Casimir bounds for spins 1/2 on a polyhedron of 11 triangles, 3 quadrilaterals and 3 pentagons

All 15 sites have spin s = 1/2. H = Σ J Sᵢ·Sⱼ over 30 bonds:
J = 1 on the path 1–2–…–15, 1–3, 1–10, 1–11, 2–5, 2–6, 3–12, 4–12, 4–14, 5–14, 6–8, 7–9, 7–15, 8–10, 9–15, 11–13, 13–15
Bound E₀, the lowest of its 32,768 energies, by splitting H into solvable pieces.

Bounds are rounded outwards (lower ones down, upper ones up). Gaps, the slack and its shares come from the printed numbers.

If H is a sum of pieces, E₀ is at least the sum of their lowest eigenvalues. S(A) sums the spins on the sites A, so S(A)² = Σ s(s+1) + 2Σ Sᵢ·Sⱼ. Two such spins of sizes a and b, coupled to c (written a ⊗ b → c), have S(A)·S(B) = [c(c+1) − a(a+1) − b(b+1)]/2. Images are under the 6 symmetries generated by (1 2)(4 12)(5 11)(6 10)(7 9)(13 14) and (1 5 13)(2 14 11)(3 4 12)(6 15 10)(7 9 8).

Minimizing each bond, E₀ ≥ −30×(1/2)×(1/2 + 1) = −22.5. That would need S₁·S(2,3,10,11) = −4×0.75 = −3, below its minimum −1.5.

A star is a site with some of its neighbours. A linear program shares the couplings among stars:
  0.5 S₁·S(2,3,10,11) ≥ −0.5×(1/2)×(2 + 1) = −0.75 [6 images]
  0.5 S₃·S(1,2,4,12) ≥ −0.5×(1/2)×(2 + 1) = −0.75; likewise S₄·S(3,5,12,14) and S₁₂·S(3,4,11,13)
  0.5 S₆·S(2,5,7,8) ≥ −0.5×(1/2)×(2 + 1) = −0.75; likewise S₁₀·S(1,8,9,11) and S₁₅·S(7,9,13,14)
  0.5 S₇·S(6,8,9,15) ≥ −0.5×(1/2)×(2 + 1) = −0.75; likewise S₈·S(6,7,9,10) and S₉·S(7,8,10,15)
Pairs in several pieces get their full J: 2×0.5 = 1 on 1–2, 1–3, 1–10, 1–11, 3–4, 6–7, 7–8 (and pairs equivalent by symmetry). So E₀ ≥ −6×0.75 − 3×0.75 − 3×0.75 − 3×0.75 = −11.25. No weights do better: ⟨Sᵢ·Sⱼ⟩ = −0.25 on 1–2, 1–3, 1–10, 7–8; −0.75 on 1–11; −0.5 on 3–4, 6–7 (and images) obeys all such inequalities at this energy. But it makes S(3,4,12)² = 2.25 + 2×(−3×0.5) = −0.75, below its minimum 0.75.

Adding triangles:
  0.5 S(1,2,3)² ≥ 0.5×(1/2)×(3/2) = 0.375; likewise S(4,5,14)² and S(11,12,13)²
  0.5 S(1,10,11)² ≥ 0.5×(1/2)×(3/2) = 0.375; likewise S(2,5,6)² and S(13,14,15)²
  0.5 S(3,4,12)² ≥ 0.5×(1/2)×(3/2) = 0.375
  0.5 S(6,7,8)² ≥ 0.5×(1/2)×(3/2) = 0.375; likewise S(7,9,15)² and S(8,9,10)²
Subtract the squares' s(s+1) terms, 15×0.75 = 11.25. So E₀ ≥ 3×0.375 + 3×0.375 + 0.375 + 3×0.375 − 11.25 = −7.5. Bicliques such as S(1,12)·S(3,11) gain nothing.

Any state's mean energy bounds E₀ from above. A collinear state with 2, 4, 7, 10, 13 down frustrates 1–3, 1–11, 3–12, 5–6, 5–14, 6–8, 8–9, 9–15, 11–12, 14–15 and gives −20×0.25 + 10×0.25 = −2.5. In a coupled state Sᵢ acts as gᵢS(A) (projection theorem), with g = 1 at first. Joining A to B adds the energy K times the product S(A)·S(B), where K = Σ J gᵢgⱼ over the bonds between them:
  Align S(1,12) to 1: g = 1/2.
  Align S(2,4) to 1: g = 1/2.
  S₉ with S₁₀, 1/2 ⊗ 1/2 → 0: product (0 − 0.75 − 0.75)/2 = −0.75, K = 1, energy −0.75.
  S₆ with S₈, 1/2 ⊗ 1/2 → 0: product (0 − 0.75 − 0.75)/2 = −0.75, K = 1, energy −0.75.
  S₁₃ with S₁₄, 1/2 ⊗ 1/2 → 0: product (0 − 0.75 − 0.75)/2 = −0.75, K = 1, energy −0.75.
  S₇ with S₁₅, 1/2 ⊗ 1/2 → 0: product (0 − 0.75 − 0.75)/2 = −0.75, K = 1, energy −0.75.
  S(2,4) with S₅, 1 ⊗ 1/2 → 1/2: product (0.75 − 2 − 0.75)/2 = −1, K = 2×1×(1/2) = 1, energy −1; g scales by (2 − 1)/0.75 = 4/3 and −1/3.
  S(1,12) with S₁₁, 1 ⊗ 1/2 → 1/2: product (0.75 − 2 − 0.75)/2 = −1, K = 2×1×(1/2) = 1, energy −1; g scales by (2 − 1)/0.75 = 4/3 and −1/3.
  S(1,11,12) with S(2,4,5), 1/2 ⊗ 1/2 → 1: product (2 − 0.75 − 0.75)/2 = 0.25, K = 2×1×(2/3)×(2/3) = 8/9, energy 2/9; g scales by 1/2 and 1/2.
  S(1,2,4,5,11,12) with S₃, 1 ⊗ 1/2 → 1/2: product (0.75 − 2 − 0.75)/2 = −1, K = 4×1×(1/3) = 4/3, energy −4/3.
So E₀ ≤ −4×0.75 − 2×1 + 2/9 − 4/3 = −55/9, with S = 1/2 carried by S(1…5,11,12).

method | certified E₀ | relative gap to −6.6063
30 bonds | ≥ −22.5000 | 241%
+ 165 stars | ≥ −11.2500 | 70%
+ 11 triangles | ≥ −7.5000 | 14%
+ 6 bicliques | ≥ −7.5000 | 14%
+ mixtures of S(A)², S(B)², S(A)·S(B) on pairs, ≤ 6 connected sites, stars or bicliques (0.4 s) | ≥ −7.5000 | 14%
SDP, ⟨O†O⟩ ≥ 0 for O linear in the spins (22 moments, <0.1 s) | ≥ −11.2501 | 70%
SDP, O quadratic (736 moments, 1 s) | ≥ −7.2520 | 9.8%
collinear | ≤ −2.5000 | 62%
coupled | ≤ −6.1111 | 7.5%
matrix-product state (70 multiplets kept, S = 1/2, 1 s) | ≤ −6.6063 | 0

Uncertified ⟨Sᵢ·Sⱼ⟩, averaged over images, in the matrix-product state (coupled state in brackets): −0.170 (0.037) on 1–2, −0.245 (−0.278) on 1–3, −0.213 (0.000) on 1–10, −0.231 (−0.583) on 1–11, −0.218 (−0.185) on 3–4, −0.212 (−0.375) on 6–7, −0.243 (0.000) on 7–8. The last split's slack, −6.6063 + 7.5 = 0.8937, divides among its pieces by how far their means in that state (from unrounded correlations) exceed their minima:
piece | mean | minimum | share with images
0.5 S(1,10,11)² | 0.467 | 0.375 | 31%
0.5 S(1,2,3)² | 0.465 | 0.375 | 30%
0.5 S(6,7,8)² | 0.458 | 0.375 | 28%
0.5 S(3,4,12)² | 0.472 | 0.375 | 11%